Zero-point isotope shift between ⁷⁸Se¹H and ⁸⁰Se¹H

The ²Π state of ⁷⁸Se¹H, not rotating and with electron spin ignored, is modelled in cm⁻¹ on the whole line by

H = −43.374323 d²/dx² + V, V = 33860y² − 1000y³ + 1300y⁴ − 700y⁵, y = 1 − e⁻ˣ < 1.

Here x = 1.6(r − 1.472) for a bond length r in Å, and the reduced mass 0.99495573 u gives the kinetic coefficient K = 43.374323. V was fitted to CCSD(T)/def2-TZVPP energies from 1.18 to 2.08 Å (rms error 5 cm⁻¹ about its unrounded minimum) and made to keep a single well outside that range; the rounded numbers define H.

For ⁸⁰Se¹H (reduced mass 0.99527366 u) V is the same and K = 43.360467. With E(K) the lowest eigenvalue, bound Δ = E(43.374323) − E(43.360467), and the rms spread of r in ⁷⁸Se¹H. All claims are about this model, not about experiment.

Bounds, including derived ones and any figure marked "at least", are rounded outwards (lower ones down, upper ones up). Percentages of Δ come from the printed bounds, and ⟨V⟩ is the printed upper bound less the kinetic energy.

Sturm's theorem gives V ≥ 33460y², a Morse curve, so at each K used below

E(K) ≥ √(33460K) − K/4.

This is 1193.85 for ⁷⁸Se¹H and 1193.66 for ⁸⁰Se¹H. The state exp(−px − be⁻ˣ) has kinetic energy Kp/2. For ⁷⁸Se¹H, p = 27.48 and b = 28 give 595.9632 and ⟨V⟩ ≈ 605.9806, so E ≤ 1201.9438, with energy variance 69.80. For ⁸⁰Se¹H, p = 27.48 and b = 28 give 595.7728 and ⟨V⟩ ≈ 605.9806, so E ≤ 1201.7534, with energy variance 70.70. From V ≥ 33400y², the next levels are at least 3513 and 3512. Temple's inequality subtracts 69.80/2311.1 and 70.70/2310.2, leaving the lower bounds 1201.9135 and 1201.7227.

Subtracting gives −8 ≤ Δ ≤ 9 with the Morse bound, which does not even fix the sign. But H is linear in K, so E(K) is concave, and the slope Δ/0.013856 lies between those of chords reaching a distance h further out on either side, to fictitious masses. Errors in E are then multiplied by 0.013856/h, while curvature costs more as h grows. With h = 7, the Morse formula gives E(50.374323) ≥ 1285.68 and E(36.360467) ≥ 1093.91, so

(1285.68 − 1201.9438)/7 ≤ Δ/0.013856 ≤ (1201.7534 − 1093.91)/7, or 0.165 ≤ Δ ≤ 0.214.

The table repeats this with three grades of bound on E, each also calculated at the fictitious masses. The last multiplies the trial state by a sextic in y (5 ms per mass), which gives [1201.935184, 1201.935185] and [1201.744777, 1201.744779] for the two real ones.

Δ from | Morse | Temple | Temple, 7 functions
subtraction | [−8, 9] | [0.160, 0.222] | [0.190405, 0.190408]
h = 20 | [0.165, 0.225] | [0.172, 0.221] | [0.172, 0.221]
h = 7 | [0.165, 0.214] | [0.183, 0.199] | [0.183, 0.199]
h = 2 | [0.13, 0.25] | [0.1879, 0.1929] | [0.1882, 0.1928]
h = 0.4 | [−0.10, 0.47] | [0.1889, 0.1921] | [0.18994, 0.19088]
h = 0.09 | [−1.1, 1.5] | [0.1858, 0.1958] | [0.19029, 0.19053]

With the Morse bound, chords at h = 7 narrow the width from 8930% of Δ to 26%. With Temple's, chords at h = 0.4 narrow the width from 33% of Δ to 1.7%. With 7 functions, subtraction (0.0016% of Δ) beats the best chords (0.13%, at h = 0.09). The table's best ends give 0.190405 ≤ Δ ≤ 0.190408 cm⁻¹. The harmonic rule √33860·(√43.374323 − √43.360467) = 0.193584 is too high by at least 0.0031; less the Morse term 0.013856/4 it is 0.190120, too low by at least 0.00028.

The slope dE/dK is ⟨−d²/dx²⟩. Chords to K = 43.374323 ± 0.04, with 11 functions, put it between 13.7374 and 13.7439, so Heisenberg's inequality gives Var x ≥ 1/(4·13.7439). In the other direction, the sum rule Σₙ(Eₙ − E₀)|x₀ₙ|² = 43.374323 gives Var x ≤ 43.374323/(E₁ − E₀). From V ≥ 33400y², E₂ ≥ 5747, and Lehmann's method with 10 functions proves E₁ − E₀ ≥ 2337.75. Dividing by the scale 1.6 Å⁻¹, the rms spread of r in ⁷⁸Se¹H lies in [8.429, 8.514] pm. A grid solution has 8.472 pm, with 2.0% of the sum rule beyond n = 1 (both uncertified). The harmonic value 8.3609 pm is too low by at least 0.068 pm.

Gaps and ratios use the printed bounds unless stated. Intermediate decimals and uncertified values are each rounded from full precision.